One electron on the bare nuclei of C₄H₇N (SMILES C=CC1CN1)

The 12 nuclei of C₄H₇N are fixed by this idealized Z-matrix, in bohr and degrees:
C1
C2 C1 2.55
C3 C2 2.75 C1 126
C4 C3 2.85 C2 121 C1 −55
N5 C4 2.75 C3 59 C2 −105
H6 C1 2.05 C2 121 C3 180
H7 C1 2.05 C2 121 C3 0
H8 C2 2.05 C1 118 H6 0
H9 C3 2.05 C2 115 C1 95
H10 C4 2.05 C3 120 N5 105
H11 C4 2.05 C3 118 N5 −105
H12 N5 1.95 C3 111 C4 −105
One nonrelativistic electron in ℝ³ has H = −½Δ − Σ Zᵢ/rᵢ in atomic units. We enclose the deepest levels of this ion, C₄H₇N³⁷⁺.

Bounds are rounded outwards (lower ones down, upper ones up). Percentages come from the printed numbers.

Near a nucleus Z, the other 11 attract by Φ + U₁ + U₂ + …, where the multipole Uₗ has the angular mean square (Mₗrˡ)²/(2l+1), so M₁ is the field. Its 1s level should be near e = −Z²/2 − Φ. Distances are shown rounded, but all sums use them unrounded.
C1: Φ = 6/2.55 + 6/4.72 + 6/6.09 + 7/6.79 + 2×1/2.05 + 1/3.95 + 1/5.88 + 1/5.87 + 1/7.70 + 1/6.74 ≈ 7.486, so e ≈ −25.486. The fields, 0.92 from C2, 0.27 from C3, 0.24 from H6, 0.24 from H7 and 7 more, combine to M₁ = 1.32; M₂ = 0.450 and M₃ = 0.211.
C2: Φ = 6/2.55 + 6/2.75 + 6/4.87 + 7/4.70 + 2×1/4.01 + 1/2.05 + 1/4.07 + 1/5.32 + 1/6.60 + 1/4.76 ≈ 9.036, so e ≈ −27.036. The fields, 0.92 from C1, 0.79 from C3, 0.32 from N5, 0.25 from C4 and 7 more, combine to M₁ = 0.961; M₂ = 0.524 and M₃ = 0.253.
C3: Φ = 6/4.72 + 6/2.75 + 6/2.85 + 7/2.76 + 1/6.57 + 1/5.24 + 1/4.09 + 1/2.05 + 1/4.26 + 1/4.22 + 1/3.91 ≈ 9.898, so e ≈ −27.898. The fields, 0.92 from N5, 0.79 from C2, 0.74 from C4, 0.27 from C1 and 7 more, combine to M₁ = 1.13; M₂ = 0.431 and M₃ = 0.261.
C4: Φ = 6/6.09 + 6/4.87 + 6/2.85 + 7/2.75 + 1/8.03 + 1/5.89 + 1/6.38 + 1/4.20 + 2×1/2.05 + 1/3.93 ≈ 8.786, so e ≈ −26.786. The fields, 0.93 from N5, 0.74 from C3, 0.25 from C2, 0.24 from H10 and 7 more, combine to M₁ = 1.58; M₂ = 0.378 and M₃ = 0.210.
N5: Φ = 6/6.79 + 6/4.70 + 6/2.76 + 6/2.75 + 1/8.47 + 1/7.37 + 1/5.35 + 2×1/4.10 + 1/4.09 + 1/1.95 ≈ 8.202, so e ≈ −32.702. The fields, 0.79 from C4, 0.79 from C3, 0.27 from C2, 0.26 from H12 and 7 more, combine to M₁ = 1.74; M₂ = 0.347 and M₃ = 0.170.

Cutting space into disjoint balls and their exterior, with Neumann conditions, lowers every level. For a nucleus alone in a ball of radius d, the slopes of hydrogen's regular s and p solutions at Zd give floors, in units of Z²: N (d = 0.8) has its first two levels above −0.503×49 and −0.181×49; C (d = 0.9) has its first two levels above −0.504×36 and −0.183×36; H (d = 0.6) has no level under −2.557. In C3's ball the others attract by at most Σ Z/(distance − 0.9) ≈ 6/3.82 + 6/1.85 + 6/1.95 + 7/1.86 + 1/5.67 + 1/4.34 + 1/3.19 + 1/1.15 + 1/3.36 + 1/3.32 + 1/3.01, which rounds up to 14.2. The exterior's potential is harmonic, so it is lowest on some ball's surface. For each ball, here are that attraction, the floors under its first two levels, and the floor under the potential on its surface.
ball | others | first | second | surface
C1 | 10.4 | −28.6 | −17.0 | −17.1
C2 | 12.8 | −31.0 | −19.4 | −19.5
C3 | 14.2 | −32.4 | −20.8 | −20.9
C4 | 12.5 | −30.7 | −19.1 | −19.2
N5 | 11.0 | −35.7 | −19.9 | −19.8
H12 (the worst H) | 12.4 | −15.0 | – | −14.1
So at most 5 levels lie under ρ = −20.9, set by C3's surface, and the ground energy is at least −35.7, against −722 for the united atom.

With that count, Temple's lower bound lies about σ²/(−20.9 − e) under the energy of a trial function with variance σ². A plain 1s has σ² ≈ M₁²/Z² + 9M₂²/2Z⁴ + 45M₃²/Z⁶. The factor 1 + Σ Uₗ(1/(lZ²) + r/((l+1)Z)), over l ≤ L, cancels those multipoles and gains about 9M₁²/4Z⁴ + 15M₂²/2Z⁶ + 525M₃²/8Z⁸.
C1: σ² ≈ 1.32²/36 + 0.450²/288 + 0.211²/1037 ≈ 0.049, and with every remainder bounded it is at most 0.050, costing 0.050/4.59 = 0.011. Polarizing gains 0.0030 + 3.3×10⁻⁵ + 1.7×10⁻⁶, and leaves σ² ≤ 0.0012, 0.00017, 0.00011 for L = 1, 2, 3.
C2: σ² ≈ 0.961²/36 + 0.524²/288 + 0.253²/1037 ≈ 0.027, and with every remainder bounded it is at most 0.027, costing 0.027/6.14 = 0.0044. Polarizing gains 0.0016 + 4.4×10⁻⁵ + 2.5×10⁻⁶, and leaves σ² ≤ 0.0012, 0.00012, 3.4×10⁻⁵ for L = 1, 2, 3.
C3: σ² ≈ 1.13²/36 + 0.431²/288 + 0.261²/1037 ≈ 0.036, and with every remainder bounded it is at most 0.037, costing 0.037/7.00 = 0.0053. Polarizing gains 0.0022 + 3.0×10⁻⁵ + 2.7×10⁻⁶, and leaves σ² ≤ 0.00081, 0.00014, 5.1×10⁻⁵ for L = 1, 2, 3.
C4: σ² ≈ 1.58²/36 + 0.378²/288 + 0.210²/1037 ≈ 0.070, and with every remainder bounded it is at most 0.070, costing 0.070/5.89 = 0.012. Polarizing gains 0.0043 + 2.3×10⁻⁵ + 1.7×10⁻⁶, and leaves σ² ≤ 0.0011, 0.00024, 0.00018 for L = 1, 2, 3.
N5: σ² ≈ 1.74²/49 + 0.347²/534 + 0.170²/2614 ≈ 0.062, and with every remainder bounded it is at most 0.063, costing 0.063/11.8 = 0.0053. Polarizing gains 0.0028 + 7.7×10⁻⁶ + 3.3×10⁻⁷, and leaves σ² ≤ 0.00043, 8.0×10⁻⁵, 6.6×10⁻⁵ for L = 1, 2, 3.

Lehmann's method treats the 5 functions together: if (H−λ)(H−ρ) is negative on the span of m of them, m levels lie between λ and ρ. Terms between sites are bounded by Cauchy–Schwarz. This and Ritz's upper bounds take 0.6 s of interval arithmetic. The table has each level's enclosure without polarization, its widths before rounding as L grows, and the best enclosure.
level | near | L=0 | widths at L=1, 2, 3 | best | width/Φ
1 | N5 | [−32.7069, −32.7015] | 4×10⁻⁵, 6×10⁻⁶, 5×10⁻⁶ | [−32.704391, −32.704385] | 7×10⁻⁵%
2 | C3 | [−27.9028, −27.8975] | 0.0001, 2×10⁻⁵, 7×10⁻⁶ | [−27.899769, −27.899761] | 8×10⁻⁵%
3 | C2 | [−27.0405, −27.0360] | 0.0002, 2×10⁻⁵, 6×10⁻⁶ | [−27.037733, −27.037726] | 8×10⁻⁵%
4 | C4 | [−26.798, −26.785] | 0.0002, 4×10⁻⁵, 3×10⁻⁵ | [−26.79011, −26.79008] | 0.0003%
5 | C1 | [−25.497, −25.485] | 0.0003, 3×10⁻⁵, 2×10⁻⁵ | [−25.48862, −25.48859] | 0.0004%

The C levels spread over at least 2.41, from C3 up to C1. To more digits C4's e is in [−26.7857215, −26.7857214], so level 4 lies between 0.00435 and 0.00439 below it. The balls' −35.7 was 9.2% too low.